Delsarte–Yudin and Cohn–Woo three-point bounds for 50 particles on the sphere S⁴ with the Riesz repulsion 1/r⁴

N = 50 classical particles lie on the unit sphere in ℝ⁵, and r is the chord between two. The energy E sums 1/r⁴ over all 1225 pairs, and E₀ is its minimum.

Bounds are rounded outwards (lower ones down, upper ones up). The percentages that pairs and triples leave or close come from the printed bounds, and shares of the slack are rounded so that they add up.

With t = x·y = 1 − r²/2, a pair has f(t) = 1/(2 − 2t)². The zonal polynomials of S⁴ are P₁ = t, P₂ = (5t² − 1)/4, P₃ = (7t³ − 3t)/4, P₄ = (21t⁴ − 14t² + 1)/8, P₅ = (33t⁵ − 30t³ + 5t)/8, P₆ = (429t⁶ − 495t⁴ + 135t² − 5)/64, … By the addition theorem, each structure factor S_k = 1 + (1/25) Σ_pairs P_k(t) is a sum of squares. For h = Σ c_k P_k,
E = 1250 c₀ − 25 h(1) + Σ_pairs (f − h) + 25 Σ_(k≥1) c_k S_k,
so E₀ ≥ 1250 c₀ − 25 h(1) if h ≤ f and c₁, c₂, … ≥ 0.

Where should h touch f? The uniform moments are ⟨t^j⟩ = 0, 1/5, 0, 3/35, 0, 1/21, … If S₁ to S_m vanished, a particle's 49 partners would have Σ t^j = 50⟨t^j⟩ − 1 = −1, 9, −1, 23/7, −1, 29/21, … up to j = m. Rule m, the Gauss or Radau quadrature for these sums, puts w partners at each root t of a polynomial. As f's derivatives are nonnegative, its Hermite interpolant there is an h ≤ f. Each has c_k ≥ 0, and proves E₀ ≥ 25 Σ w f. The last column is the rule's own 1 + Σ w P_(m+1)(t), which no real configuration can make negative. All entries are calculated from the unrounded t and w.
m | polynomial | t (w) | f(t) | lower bound | S_(m+1)
1 | 49t + 1 | −0.020 (49) | 0.2401 | 294 | −11
2 | (t + 1)(6t − 1) | −1 (7.86), 1/6 (41.14) | 0.06250, 0.3600 | 382 | −12
3 | 11t² + t − 2 | −0.474 (23.07), 0.383 (25.93) | 0.1150, 0.6575 | 492.5 | −4.1
4 | (t + 1)(7t² − t − 1) | −1 (2.14), −0.313 (26.29), 0.456 (20.56) | 0.06250, 0.1450, 0.8450 | 533.0 | −3.4
5 | 21t³ + 7t² − 7t − 1 | −0.709 (8.67), −0.132 (23.95), 0.508 (16.38) | 0.08561, 0.1950, 1.032 | 557.81 | 0
The rule for m = 6 is the same. Rule 5 has S₇ = 4.1, S₈ = 2.1, S₉ = −1.4, S₁₀ = 0.68, S₁₁ = 1.4. Imposing S_k ≥ 0 up to k = 20 gives 560.35.

For an explicit h of degree 5, round the nodes to −0.7, −0.7, −0.1, −0.1, 0.5, 0.5 (doubled where h is tangent). Calculated unrounded and shown to 4 decimals, f's divided differences are
order 0: 0.0865, 0.0865, 0.2066, 0.2066, 1, 1
order 1: 0.1018, 0.2002, 0.3757, 1.3223, 4
order 2: 0.164, 0.2925, 1.5778, 4.4628
order 3: 0.2141, 1.0711, 4.8084
order 4: 0.7142, 3.1144
order 5: 2.0002
h = 0.0865 + 0.1018(t + 0.7) + 0.164(t + 0.7)² + 0.2141(t + 0.7)²(t + 0.1) + 0.7142(t + 0.7)²(t + 0.1)² + 2.0002(t + 0.7)²(t + 0.1)²(t − 0.5)
= 0.2472 + 0.444t + 0.4861t² + 1.3167t³ + 2.9144t⁴ + 2.0002t⁵
= 0.5942 + 1.4846 P₁ + 1.9433 P₂ + 1.7915 P₃ + 1.1103 P₄ + 0.4849 P₅.
Here f − h = (t + 0.7)²(t + 0.1)²(t − 0.5)² f⁽⁶⁾(ξ)/720 ≥ 0, h(1) = 7.4088 and E₀ ≥ 557.

Could real particles follow rule 5? Call its shells A, B, C. The polynomials ℓ_a = Σ ℓ_ak P_k that are 1 on shell a and 0 on the others are 0.1894 − 0.5353 P₁ + 1.1406 P₂, 0.4334 − 0.5448 P₁ − 2.1679 P₂, 0.3772 + 1.0801 P₁ + 1.0273 P₂. Sums of their products would be uniform averages, so a pair in shell c, at t, would carry 50 Σ ℓ_ak ℓ_bk P_k(t)/n_k − ℓ_a(1)δ_bc − ℓ_b(1)δ_ac triangles with the other sides a and b, where n_k = 1, 5, 14 counts harmonics. The table uses the unrounded t and ℓ, and takes each triangle on one of its sides.
ab on c | Gram determinant | count
AA on A | −1.22 | −0.071
AB on A | −0.155 | 0.977
AC on A | 0.248 | 6.768
BB on A | 0.438 | 13.633
BC on A | 0.317 | 9.339
CC on A | −0.384 | 0.271
BB on B | 0.943 | 9.728
BC on B | 0.725 | 8.283
CC on B | 0.399 | 4.713
CC on C | 0.488 | 8.343
The count is negative for AA on A. The count is positive, although a negative determinant forbids the triangle, for AB on A and CC on A.

For three distinct particles x, y, z let u = x·y, v = x·z, p = y·z − uv and q = (1 − u²)(1 − v²). The zonal polynomials of the azimuths about x become Q₀ = 1, Q₁ = p, Q₂ = (4p² − q)/3, Q₃ = 2p³ − pq, Q₄ = (16p⁴ − 12p²q + q²)/5, Q₅ = (16p⁵ − 16p³q + 3pq²)/3, … Averaged over triples, M_k[i, j] = 48⟨u^i v^j Q_k⟩ + ⟨u^(i+j) (1 − u²)^k⟩ is positive semidefinite, by the same addition theorem, and the Gram determinant requires q ≥ p². A semidefinite program adds this up to total degree D, and interval arithmetic verifies its bound.
D | moments | nearest shells t (w) with w > 0.06, uncertified | lower bound | seconds
10 | 66 | −0.75 (6.1), −0.41 (7.7), −0.07 (19.6), 0.52 (15.7) | no gain | 0.6
12 | 101 | −0.75 (6), −0.43 (6.3), −0.27 (2.4), −0.06 (18.6), 0.52 (15.6) | 560.52 | 1.3
14 | 146 | …, −0.31 (7.8), −0.05 (16.5), 0.17 (0.8), 0.52 (15.2), 0.59 (0.2) | 561.09 | 2.3
16 | 203 | …, −0.41 (6.6), −0.14 (13.1), 0.03 (7.3), 0.23 (0.6), 0.52 (15) | 561.78 | 16

The best of 1000 numerical descents has, numerically, 35 kinds of site, with t from −0.961 to 0.610. Its verified energy gives 561.78 ≤ E₀ ≤ 567.65. Pairs alone leave 1.3% of the upper bound. Triples close 0% of that at D = 10, 2.3% at D = 12, 10.1% at D = 14 and 19.6% at D = 16, leaving 1.0%.

At D = 16 the gain over pairs (uncertified) falls to 94% without q ≥ p², 93% without M₀, 33% without M₁, 45% without M₂, 43% without M₃, 70% without M₄ and 63% without M₅. These tests don't cover the other constraints. S₁ to S₉ are 0, 0, 0, 0.0038, 0.00021, 0.54, 3.2, 1.6, 0.15 in the relaxed optimum (where 0 means under 10⁻⁴) and 2.8×10⁻⁵, 0.0021, 0.0037, 0.018, 0.043, 0.82, 2.8, 1.4, 0.32 in the trial. On the trial, the certificate's slack comes from penalized triangles (33%), M₅ (21%), M₄ (14%), M₂ (13%), M₃ (7%) and smaller terms (12%). No pair's slack can exceed the gap, so interval bounds on it show that a ground state has every r ≥ 0.46.